Temple and Lehmann bounds for a three-quarter-power potential for strangeonium in the d wave

In the continuum in three dimensions, H = −2∇² + V(r), in GeV and GeV⁻¹, for two quarks of mass 0.5, with V(r) = −0.6/r^(3/4) + 0.3r^(3/4). Bound the lowest level E with ℓ = 2, using N-term polynomials in r times r³ e^(−0.5r) or in r² times r³ e^(−0.035r²) as reduced radial functions. Errors are relative to the kinetic energy.

Bounds are rounded outwards (lower ones down, upper ones up), and Temple's parameter ρ is rounded down. Errors and the gap come from the printed numbers.

Temple's bound, E ≥ ⟨H⟩ − σ²/(ρ − ⟨H⟩) with σ² = ⟨H²⟩ − ⟨H⟩², follows from (H − E)(H − ρ) ≥ 0. It needs a ρ above ⟨H⟩ and no higher than the rest of this sector's spectrum. Interval arithmetic shows V + 12/r² ≥ 2.8859 + 0.05763072/sinh²(0.08r) − 2.260992 sech²(0.08r). That Pöschl–Teller potential, a constant plus 2[α²s(s − 1)/sinh²(αr) − α²b(b + 1) sech²(αr)] with α = 0.08, s = 2.68 and b = 12.8, adds 2[−α²(b − s − 2n)²] to that constant for n nodes. It therefore has its second level at 2.8859 + 2[−(0.08·8.12)²] ≈ 2.0419, so take ρ = 2.04. For reference, node counting gives 1.5915306 < E < 1.5915307, with a kinetic energy near 0.519. The tables give the N-term Ritz upper bound, that state's variance and Temple bound, and Lehmann's lower bound. Brackets give errors from the middle of the node count's interval.

For u = r³ e^(−0.5r), Hu/u = 6/r − 0.6/r^(3/4) − 0.5 + 0.3r^(3/4). ⟨1/r⟩ = 1/6 ≈ 0.1666667, ⟨1/r^(3/4)⟩ ≈ 0.2567513 and ⟨r^(3/4)⟩ ≈ 4.246976, so ⟨H⟩ ≈ 1.620042. The square is 36/r² − 7.2/r^(7/4) + 0.36/r^(3/2) − 6/r + 0.6/r^(3/4) + 3.6/r^(1/4) − 0.11 − 0.3r^(3/4) + 0.09r^(3/2), so ⟨H²⟩ ≈ 1.200000 − 0.352116 + 0.026171 − 1.000000 + 0.154051 + 2.265054 − 0.110000 − 1.274093 + 1.754301 ≈ 2.663368 and σ² ≈ 0.038832. Temple subtracts 0.038832/0.41996 ≈ 0.09247.
With u normalized and ru added, the matrices of 1, H and H² are S ≈ [[1, 7], [7, 56]], H ≈ [[1.62004, 11.4114], [11.4114, 95.419]] and G ≈ [[2.66337, 18.7417], [18.7417, 165.518]]. From the unrounded entries, Ritz's equation is λ² − 3.76882λ + 3.48038 ≈ 0. Lehmann's bound, the best Temple bound in the span, is the root below ρ of det(G − ρH − λ(H − ρS)), here λ² − 5.30231λ + 5.84064 ≈ 0.
N | Ritz | its σ² | its Temple bound | Lehmann
1 | 1.6201 (5.5%) | 0.0388 | 1.527 (12%) | 1.527 (12%)
2 | 1.6187 (5.2%) | 0.0450 | 1.511 (16%) | 1.561 (5.9%)
3 | 1.5975 (1.2%) | 0.00737 | 1.580 (2.2%) | 1.5885 (0.58%)
4 | 1.59218 (0.13%) | 0.00268 | 1.5861 (1.0%) | 1.5891 (0.47%)
6 | 1.59169 (0.031%) | 0.000428 | 1.59073 (0.15%) | 1.59128 (0.048%)
8 | 1.591542 (0.0022%) | 0.0000820 | 1.59135 (0.035%) | 1.591457 (0.014%)
At N = 8 (0.1 s), the Ritz state's innermost 1% of probability carries 77% of σ², and its outermost 1% carries 7%. The node count's ρ = 2.054 would take Lehmann's bound to 1.591518 (0.0024%).

For u = r³ e^(−0.035r²), Hu/u = −0.6/r^(3/4) + 0.98 + 0.3r^(3/4) − 0.0098r². ⟨1/r^(3/4)⟩ ≈ 0.2499075, ⟨r^(3/4)⟩ ≈ 4.192250 and ⟨r²⟩ = 50, so ⟨H⟩ ≈ 1.5977305. The square is 0.36/r^(3/2) − 1.176/r^(3/4) + 0.6004 + 0.588r^(3/4) + 0.01176r^(5/4) + 0.09r^(3/2) − 0.019208r² − 0.00588r^(11/4) + 0.00009604r⁴, so ⟨H²⟩ ≈ 0.023710 − 0.293891 + 0.600400 + 2.465043 + 0.131201 + 1.648693 − 0.960400 − 1.364577 + 0.308700 ≈ 2.558879 and σ² ≈ 0.006136. Temple subtracts 0.006136/0.4423 ≈ 0.01387.
Adding r²u gives S ≈ [[1, 50], [50, 3214.29]], H ≈ [[1.59773, 80.4273], [80.4273, 5529.16]] and G ≈ [[2.55888, 129.905], [129.905, 9673.4]]. From the unrounded entries, Ritz's equation is λ² − 3.670784λ + 3.311772 ≈ 0. Lehmann's is λ² − 4.074583λ + 3.944953 ≈ 0.
N | Ritz | its σ² | its Temple bound | Lehmann
1 | 1.59774 (1.2%) | 0.00614 | 1.5838 (1.5%) | 1.5838 (1.5%)
2 | 1.5969 (1.0%) | 0.00582 | 1.5837 (1.5%) | 1.5838 (1.5%)
3 | 1.59238 (0.16%) | 0.00164 | 1.5887 (0.55%) | 1.5899 (0.31%)
4 | 1.59197 (0.085%) | 0.00102 | 1.5896 (0.37%) | 1.5900 (0.29%)
6 | 1.591613 (0.016%) | 0.000304 | 1.59093 (0.12%) | 1.59100 (0.10%)
8 | 1.591555 (0.0047%) | 0.000123 | 1.59128 (0.048%) | 1.59129 (0.046%)
At N = 8 (0.2 s), the Ritz state's innermost 1% of probability carries 58% of σ², and its outermost 1% carries 9%.

With ρ = 2.04, the tables give at best 1.591457 ≤ E ≤ 1.591542, a gap of 0.016%.